An electron in a hexagonal nanocrystal with 13 facets

In nm, the crystal is cut out by z ≥ −2, x ≤ 3 and x + z ≤ 5, with their images under rotations by 60° about z. Bound the lowest eigenvalue λ of the continuum −∇² with hard walls, and the confinement energy 38.1λ/m meV for an effective mass of m = 0.1 electron masses.

Bounds are rounded outwards (lower ones down, upper ones up). Gaps, percentages and energies in meV come from the printed bounds.

facet | copies | corners | area | distance from (0, 0, 1) | copies×area/distance
z = −2 | 1 | (−3, −√3, −2), (0, −2√3, −2), (3, −√3, −2), (3, √3, −2), (0, 2√3, −2), (−3, √3, −2) | 18√3 | 3 | 6√3
x = 3 | 6 | (3, −√3, −2), (3, √3, −2), (3, √3, 2), (3, −√3, 2) | 8√3 | 3 | 16√3
x + z = 5 | 6 | (3, −√3, 2), (3, √3, 2), (0, 0, 5) | 3√6 | 2√2 | 9√3

The volume is 18√3 + 48√3 + 24√3 = 90√3, and a ball of that volume has a lower level (Faber–Krahn), so λ ≥ 0.8854. A trial state that is constant on scaled copies of the surface gives λ ≤ π²Σ(area/distance)/(3×volume) ≈ π²×53.694/(3×155.88), at most 1.134.

The section at height z has the area S = 18√3 for −2 ≤ z ≤ 2 and 50√3 − 20√3 z + 2√3 z² for 2 ≤ z ≤ 5. By Faber–Krahn in the plane it costs at least V = (2.4048255…)²π/S, so the lowest level of −f″ + Vf is a lower bound. With each slab's least V, integrate −f″ + Vf = 0.879f downwards from f(5) = 0:

down to z | largest S | V ≥ | −f′/f
4.8 | 0.1386 | 131 | 11.6
4.4 | 1.247 | 14.5 | 3.90
4 | 3.464 | 5.24 | 2.34
3.6 | 6.790 | 2.67 | 1.61
3.2 | 11.22 | 1.61 | 1.17
2.8 | 16.77 | 1.08 | 0.854
2.4 | 23.42 | 0.775 | 0.604
2 | 31.18 | 0.582 | 0.388
1.6 | 31.18 | 0.582 | 0.231
1.2 | 31.18 | 0.582 | 0.101
0.8 | 31.18 | 0.582 | −0.019
0.4 | 31.18 | 0.582 | −0.141
0 | 31.18 | 0.582 | −0.278
−0.4 | 31.18 | 0.582 | −0.449
−0.8 | 31.18 | 0.582 | −0.697
−1.2 | 31.18 | 0.582 | −1.14
−1.6 | 31.18 | 0.582 | −2.35
−2 | 31.18 | 0.582 | −55

With no node, λ ≥ 0.879. Among states even under x → −x and y → −y, Liu's Crouzeix–Raviart bound (12438 faces) puts the first two levels above 0.881 and 1.67. Given the second, Lehmann–Goerisch turns each Ritz upper bound into a lower one, here with polynomials on 47 tetrahedra:

degree | functions | lower | upper | gap/upper | time
2 | 59 | 0.913 | 0.982 | 7.0% | 10 ms
3 | 203 | 0.9497 | 0.9517 | 0.21% | 20 ms
4 | 486 | 0.95066 | 0.95112 | 0.048% | 50 ms
6 | 1657 | 0.950918 | 0.950982 | 0.0067% | 0.3 s

With 0.950918 ≤ λ ≤ 0.950982, the energy is 362.299 to 362.325 meV, of which Faber–Krahn proves 93% and the slices 92%. The lowest level that is odd under x → −x lies in [1.9100, 1.9125], by the same method, so it is 365.38 to 366.37 meV higher.